The one-electron bond of charges 0.4 and 0.28, over all distances

In atomic units and in the continuum, h = −∇²/2 − 0.4/r₁ − 0.28/r₂ has the ground-state energy ε when its centres are fixed R apart. Bound E, the least value of ε + 0.112/R.

Final and intermediate bounds are rounded outwards (lower ones down, upper ones up), with their coefficients and those of P rounded in the safe direction. The gap comes from the printed bounds.

1. Local energies at a few distances. Put ξ = (r₁ + r₂)/R, η = (r₂ − r₁)/R, x = (1 − η)/2 and ψ = (ξ + c)^σ·e^(βη − pξ)P(x), with σ = 0.68R/(2p) − 1. Then hψ/ψ + 2p²/R² = (GP/P − f)/(2r₁r₂), where y = 1/(ξ + c),
f = σ[2pc + σ + 1 − 2(p(c² − 1) + cσ)y + (σ − 1)(c² − 1)y²] and GP = x(1 − x)(4(p² − β²)P + 4βP′ − P″) + (1 − 2x)((2β − 0.12R)P − P′).
By Barta's inequality, P > 0 and GP ≥ P·max f prove that h is at least −2p²/R². P comes from the power series, and a polynomial is nonnegative on [0, 1] if its coefficients' running sums are.
R = 1.5, p = 0.478: σ = 1.02/0.956 − 1 ≈ 0.066946, and c = 0.95 gives f ≤ 0.1323 − 0.0022y + 0.0061y² ≤ 0.1328 for 0 < y ≤ 1/1.95. With β = 0.1, P = 1 − 0.12x + 0.14x² has GP − 0.1328P = 0.0072 − 0.000528x + 0.01019968x² + 0.10962336x³ − 0.12235104x⁴ ≥ 0. So R²ε ≥ −0.456968.
R = 1.8, p = 0.564: σ = 1.224/1.128 − 1 ≈ 0.085106, and c = 0.95 gives f ≤ 0.1836 − 0.0044y + 0.0076y² ≤ 0.1836 for 0 < y ≤ 1/1.95. With β = 0.2, P = 1 + 0.18x² + 0.03x³ has GP − 0.1836P = 0.0004 + 0.024384x − 0.014312x² + 0.27800112x³ − 0.2498976x⁴ − 0.03337152x⁵ ≥ 0. So R²ε ≥ −0.636192.
R = 2.4, p = 0.723: σ = 1.632/1.446 − 1 ≈ 0.12863, and c = 0.93 gives f ≤ 0.3182 − 0.0056y + 0.0152y² ≤ 0.3194 for 0 < y ≤ 1/1.93. With β = 0.2, P = 1 − 0.208x + 0.292x² + 0.004x³ + 0.03x⁴ has GP − 0.3194P = 0.0006 − 0.0003448x + 0.003084672x² + 0.0096204x³ + 0.123178192x⁴ − 0.052516184x⁵ − 0.05792748x⁶ ≥ 0. So R²ε ≥ −1.045458.
R = 3.1, p = 0.898: σ = 2.108/1.796 − 1 ≈ 0.17372, and c = 0.92 gives f ≤ 0.4910 − 0.0076y + 0.0221y² ≤ 0.4931 for 0 < y ≤ 1/1.92. With β = 0.2, P = 1 − 0.4651x + 0.4809x² − 0.0736x³ + 0.0674x⁴ has GP − 0.4931P = 0.00005401x + 0.0002650084x² − 0.000306304x³ + 0.013209788x⁴ + 0.212797456x⁵ − 0.2066225184x⁶ ≥ 0. So R²ε ≥ −1.612808.
R = 4.1, p = 1.14: σ = 2.788/2.28 − 1 ≈ 0.22281, and c = 0.9 gives f ≤ 0.730 + 0.008y + 0.033y² ≤ 0.744 for 0 < y ≤ 1/1.9. With β = 0.3, P = 1 − 0.64x + 0.74x² − 0.14x³ + 0.16x⁴ has GP − 0.744P = 0.004 + 0.02144x − 0.023376x² + 0.086192x³ + 0.142688x⁴ + 0.64896x⁵ − 0.774144x⁶ ≥ 0. So R²ε ≥ −2.5992.
R = 5.5, p = 1.45: σ = 3.74/2.9 − 1 ≈ 0.28966, and c = 0.9 gives f ≤ 1.130 + 0.009y + 0.040y² ≤ 1.146 for 0 < y ≤ 1/1.9. With β = 0.5, P = 1 − 0.81x + 1.03x² − 0.2x³ + 0.33x⁴ + 0.05x⁵ has GP − 1.146P = 0.004 + 0.02286x + 0.02852x² + 0.0952x³ − 0.05428x⁴ + 3.0226x⁵ − 2.6088x⁶ − 0.3705x⁷ ≥ 0. So R²ε ≥ −4.205.

2. Between them. R²ε is concave, since in units of R the operator R²h is linear in R. So it lies above its chords, and for U = ε + 0.112/R:
R ≤ 1.2: the united atom gives R²ε ≥ −0.2312R², and U ≥ −0.1379.
1.2 to 1.5: R²ε ≥ 0.1632 − 0.4135R, so U ≥ 0.1632/R² − 0.3015/R ≥ −0.1380, with the minimum at R = 1.2.
1.5 to 1.8: R²ε ≥ 0.4392 − 0.5975R, so U ≥ 0.4392/R² − 0.4855/R ≥ −0.1342, with the minimum at R = 1.8.
1.8 to 2.4: R²ε ≥ 0.5917 − 0.6822R, so U ≥ 0.5917/R² − 0.5702/R ≥ −0.1374, with the minimum at R ≈ 2.08.
2.4 to 3.1: R²ε ≥ 0.8997 − 0.8105R, so U ≥ 0.8997/R² − 0.6985/R ≥ −0.1356, with the minimum at R ≈ 2.58.
3.1 to 4.1: R²ε ≥ 1.4450 − 0.9864R, so U ≥ 1.4450/R² − 0.8744/R ≥ −0.1323, with the minimum at R ≈ 3.31.
4.1 to 5.5: R²ε ≥ 2.1035 − 1.147R, so U ≥ 2.1035/R² − 1.035/R ≥ −0.1274, with the minimum at R = 4.1.
R ≥ 5.5: ε rises with R (Lieb and Simon), so U ≥ −4.205/5.5² ≥ −0.1391.
The least of these gives E ≥ −0.1391.

3. A trial state at R = 2.3. Take e^(−0.66ξ)Y with Y = 1 + 0.15η + 0.09η². The volume element is (ξ² − η²)dξ dη. So for charges Z₁ and Z₂ and a decay rate w in ξ, ⟨h⟩ = 2⟨w²(ξ² − 1) + (1 − η²)Y′²/Y² − R(Z₁ + Z₂)ξ − R(Z₁ − Z₂)η⟩/(R²⟨ξ² − η²⟩), with separate averages over ξ and η. The weight e^(−1.32ξ) on ξ > 1 gives ⟨ξ⟩ = 58/33 and ⟨ξ²⟩ = 3989/1089. Also
Y² = 1 + 0.3η + 0.2025η² + 0.027η³ + 0.0081η⁴ and (1 − η²)Y′² = 0.0225 + 0.054η + 0.0099η² − 0.054η³ − 0.0324η⁴.
The weight Y² has mean 1.06912 on |η| < 1, and gives ⟨η⟩ = 2635/26728, ⟨η²⟩ ≈ 0.35075 and ⟨(1 − η²)Y′²/Y²⟩ = 483/26728. So
⟨h⟩ ≈ 2(0.66²·2.663 + 0.018071 − 1.564·1.7576 − 0.276·0.098586)/(2.3²(3.6630 − 0.35075)), and ⟨h⟩ ≤ −0.1824. Hence E ≤ −0.1824 + 0.112/2.3 ≤ −0.1337.

Result: −0.1391 ≤ E ≤ −0.1337. The gap is 10.1% of the trial state's bond energy, 0.0537. Against the separated limit −0.08, the bond is worth between 0.0537 and 0.0591. The weakest stretch starts at R = 5.5.